The Neumann gap of a polyomino of 26 squares

· · · A · B · · ·
· · · C D E · · ·
· · · F G H I J K
· L M N O P · Q ·
R S T U V W · · ·
· · · · X Y Z · ·

With ∂ψ/∂n = 0 on the boundary of these 26 unit squares, the continuum −∇² has λ₁ = 0. Bound λ₂. Where does the comparison with a graph lose?

Bounds are rounded outwards (lower ones down, upper ones up). Widths come from the printed bounds.

Let m be the mean of ψ on a square. Over adjacent pairs, Σ(m − m′)² ≤ ∫|∇ψ|², and the variance within the squares is at most ∫|∇ψ|²/π². Adding the variances between and within them gives 1/λ₂ ≤ 1/a + 1/π², where a is the gap of the squares' graph Laplacian.

Dropping CF, EH, NO, OP, ST, TU, UV, VW and XY leaves a tree. Join every pair of squares by its path. By Cauchy–Schwarz, 26/a is at most the largest total length of the paths through one link.

link | smaller side | sizes | each side's summed distances to it | total length
GH | HIJKPQWYZ | 9, 17 | 19, 45 | 9×17 + 17×19 + 9×45 = 881
FG | FLMNRSTU | 8, 18 | 20, 45 | 8×18 + 18×20 + 8×45 = 864
FN | LMNRSTU | 7, 19 | 13, 63 | 7×19 + 19×13 + 7×63 = 821
MN | LMRST | 5, 21 | 7, 83 | 5×21 + 21×7 + 5×83 = 667
DG | ABCDE | 5, 21 | 6, 62 | 5×21 + 21×6 + 5×62 = 541
HP | PWYZ | 4, 22 | 6, 71 | 4×22 + 22×6 + 4×71 = 504
HI | IJKQ | 4, 22 | 5, 72 | 4×22 + 22×5 + 4×72 = 486
LM | LRS | 3, 23 | 3, 105 | 3×23 + 23×3 + 3×105 = 453
PW | WYZ | 3, 23 | 3, 93 | 3×23 + 23×3 + 3×93 = 417
IJ | JKQ | 3, 23 | 2, 94 | 3×23 + 23×2 + 3×94 = 397
GO | OVX | 3, 23 | 3, 67 | 3×23 + 23×3 + 3×67 = 339
LS | RS | 2, 24 | 1, 128 | 2×24 + 24×1 + 2×128 = 328
WY | YZ | 2, 24 | 1, 116 | 2×24 + 24×1 + 2×116 = 304
OV | VX | 2, 24 | 1, 90 | 2×24 + 24×1 + 2×90 = 252
CD | AC | 2, 24 | 1, 86 | 2×24 + 24×1 + 2×86 = 244
DE | BE | 2, 24 | 1, 86 | 2×24 + 24×1 + 2×86 = 244
RS | R | 1, 25 | 0, 152 | 25 + 152 = 177
YZ | Z | 1, 25 | 0, 140 | 25 + 140 = 165
JK | K | 1, 25 | 0, 118 | 25 + 118 = 143
JQ | Q | 1, 25 | 0, 118 | 25 + 118 = 143
VX | X | 1, 25 | 0, 114 | 25 + 114 = 139
AC | A | 1, 25 | 0, 110 | 25 + 110 = 135
BE | B | 1, 25 | 0, 110 | 25 + 110 = 135
MT | T | 1, 25 | 0, 110 | 25 + 110 = 135
NU | U | 1, 25 | 0, 94 | 25 + 94 = 119

So a ≥ 26/881 and λ₂ ≥ 0.0294. The full Laplacian has the diagonal (1, 1, 3, 3, 3, 3, 4, 4, 2, 3, 1, 2, 3, 4, 4, 3, 1, 1, 3, 3, 3, 4, 3, 2, 3, 1). With 0.114 taken off it, the pivots are 0.886, 0.886, 1.76, 2.32, 1.33, 2.13, 2.49, 2.28, 1.45, 2.20, 0.430, 1.89, 2.36, 2.71, 2.52, 1.26, −0.231, 0.886, 1.09, 0.937, 0.842, 1.93, 2.14, 1.25, 1.21, 0.060. Only Q's is negative, so a > 0.114 and λ₂ ≥ 0.112. From above, try a bilinear ψ with these corner values:

  ·   ·   ·   1   1   5   4   ·   ·   ·
  ·   ·   ·   0   1   4   5   ·   ·   ·
  ·   ·   ·  −1   0   3   7  16  22  24
  · −12 −11  −6  −2   1   6  18  22  24
−14 −13 −11  −8  −5  −2  −1  22  21   ·
−14 −13 −11  −8  −5  −4  −4  −5   ·   ·
  ·   ·   ·   ·  −5  −5  −5  −5   ·   ·

Summed from A to Z, ∫|∇ψ|² = (4 + 4 + 12 + 60 + 48 + 120 + 78 + 136 + 672 + 160 + 24 + 16 + 106 + 112 + 108 + 220 + 52 + 6 + 24 + 54 + 54 + 34 + 40 + 4 + 6 + 4)/6 = 1079/3, ∫ψ² = (22 + 730 + 6 + 174 + 834 + 240 + 48 + 718 + 5304 + 13768 + 19056 + 4978 + 2968 + 1048 + 198 + 142 + 15520 + 6564 + 5196 + 3276 + 1548 + 592 + 292 + 814 + 732 + 814)/36 = 42791/18 and ∫ψ = 1/4. Without its mean, ψ gives λ₂ ≤ 0.152. On triangles of diameter h, Crouzeix–Raviart elements with Liu's correction, and conforming linear ones, give these lower and upper bounds:

h | edges | lower | upper | width/upper | time
1 | 174 | 0.123 | 0.152 | 19% | 10 ms
1/2 | 660 | 0.131 | 0.143 | 8.4% | 30 ms
1/4 | 2568 | 0.1343 | 0.1388 | 3.2% | 60 ms
1/8 | 10128 | 0.1356 | 0.1374 | 1.3% | 0.5 s (also bounding λ₃ to λ₆)

Test each step on an accurate normalized trial state, of energy 0.1365 (uncertified). Its Σ(m − m′)² is 0.1163, which is 85% of that energy. Its means carry 98.96% of the norm, and their Rayleigh quotient on the graph is 0.118, against a ≈ 0.115. The largest jumps in m are 0.17 at HI, 0.16 at IJ, 0.079 at GH and 0.077 at HP.